Ground state of 16 particles with the logarithmic repulsion −ln r in a 2D harmonic trap

16 identical classical particles move in 2 dimensions, each with the energy U = ρ²/2 at distance ρ from the centre. Each of the 120 pairs adds v = −ln r, with r the straight-line distance. Enclose the lowest energy E₀ over all configurations.

Bounds, including the cost of any other n, are rounded outwards (lower ones down, upper ones up). Gaps come from the printed bounds.

The tangent in r² at r = 4.01 gives v ≥ −0.8888 − 0.031095r² (rounded outwards). As Σ_pairs r² ≤ 16 Σρ², each particle is left with U − 0.49752ρ² ≥ 0, and E₀ ≥ −106.7. A regular 16-gon at ρ = 2.74 has the distances 1.069, 2.097, 3.045, 3.875, 4.556, 5.063, 5.375, 5.48. Unrounded, they give v = −0.066812, −0.74056, −1.1133, −1.3545, −1.5165, −1.6219, −1.6817, −1.7011, with U = 3.7538, so E₀ ≤ −83.07.

The best of 600 numerical descents (one mirror line), with its particles grouped by ρ, and with distances and energies from the unrounded positions:
particles | ρ | azimuths φ (°) | nearest r | ΣU | Σv within
5 | 1.418 | 36 108 180 252 324 | 1.668 | 5.0304 | −7.5196
11 | 3.1 to 3.22 | 0 33 66 98 131 163 197 229 262 294 327 | 1.74 to 1.78 | 54.9696 | −76.4974
Pairs between rows add −63.3089. The total, verified and rounded up, gives E₀ ≤ −87.3259.

Let K(x, x′) = Σ_m K_m(ρ, ρ′) cos m(φ − φ′). If each K_m is a positive semidefinite form in a few functions of ρ, then Σ_ij K, with i = j included, is a sum of squares. Subtracting it and sharing the one-body terms among the pairs gives E₀ ≥ 120 min [v − 2K(x, x′) + W(x) + W(x′)] with W = [U − K(x, x)]/15. With functions adapted to the trial configuration above, a semidefinite program picks K at sampled positions, and the minimum is then bounded rigorously on small cells, and far out by the growth of U. Its dual, the relaxed optimum, is a pair distribution that no configuration need have. The table gives its (uncertified) particle count and mean ρ in zones cut midway between the rows above. Gaps are relative to 16a|v′(a)| = 16.0, with a = 1.74 the median nearest distance.
functions for m = 0, 1, … | relaxed optimum | lower bound | gap | seconds
3 2 1 1 | 3 at 0.76, 13 at 2.98 | −91.03 | 23% | 5.9
4 2 2 2 1 1 | 3.3 at 1, 12.7 at 2.97 | −88.44 | 7.0% | 6.8
5 4 3 3 2 2 1 1 1 | 4.76 at 1.38, 11.24 at 3.13 | −87.443 | 0.73% | 7.3
7 5 5 4 4 4 3 3 2 2 1 1 1 | 4.97 at 1.41, 11.03 at 3.16 | −87.3350 | 0.057% | 8.5
9 7 7 6 6 5 5 5 4 4 3 3 3 2 2 2 1 1 1 | 5 at 1.42, 11 at 3.16 | −87.3329 | 0.044% | 8.7

A harmonic costs nothing on a thin ring where its own sum vanishes. On the trial's largest row, the unrounded angles give Σ_ij cos m(φ − φ′) = 2×10⁻⁶, 0, 0, 3×10⁻⁷, 0.03, 0.04, 2×10⁻⁶, 0, 4×10⁻⁹, 6×10⁻⁵, 120.73, 0.0005, 7×10⁻⁸, 2×10⁻⁹ for m = 1 to 14. Most of the best kernel's gap of 0.0070 is lost in passing from sampled positions to whole cells.

The number n of particles with ρ < 2.25 is 5 in the trial and 5 in the best kernel's relaxed optimum. Once n is fixed, pairs with two, one or no particles there can have separate minima. For n = 5 a new kernel gives 10 × (−0.7273852) + 55 × (−0.7277138) + 55 × (−0.7278739) ≥ −87.3312. One more kernel is made for n = 0 to 4 together and one for n = 6 to 16 together (53 s in all), and each n takes the best bound from any kernel, the earlier ones included:
n | E, at least
0 to 2 | −87.1179
3 | −87.1901
4 | −87.2703
5 | −87.3312
6 | −87.2741
7 | −87.2101
8 to 16 | −87.1487
Every ground state thus has n = 5, and any other n costs at least 0.051 more. In all, −87.3312 ≤ E₀ ≤ −87.3259, a gap of 0.033% against the tangent's 121%.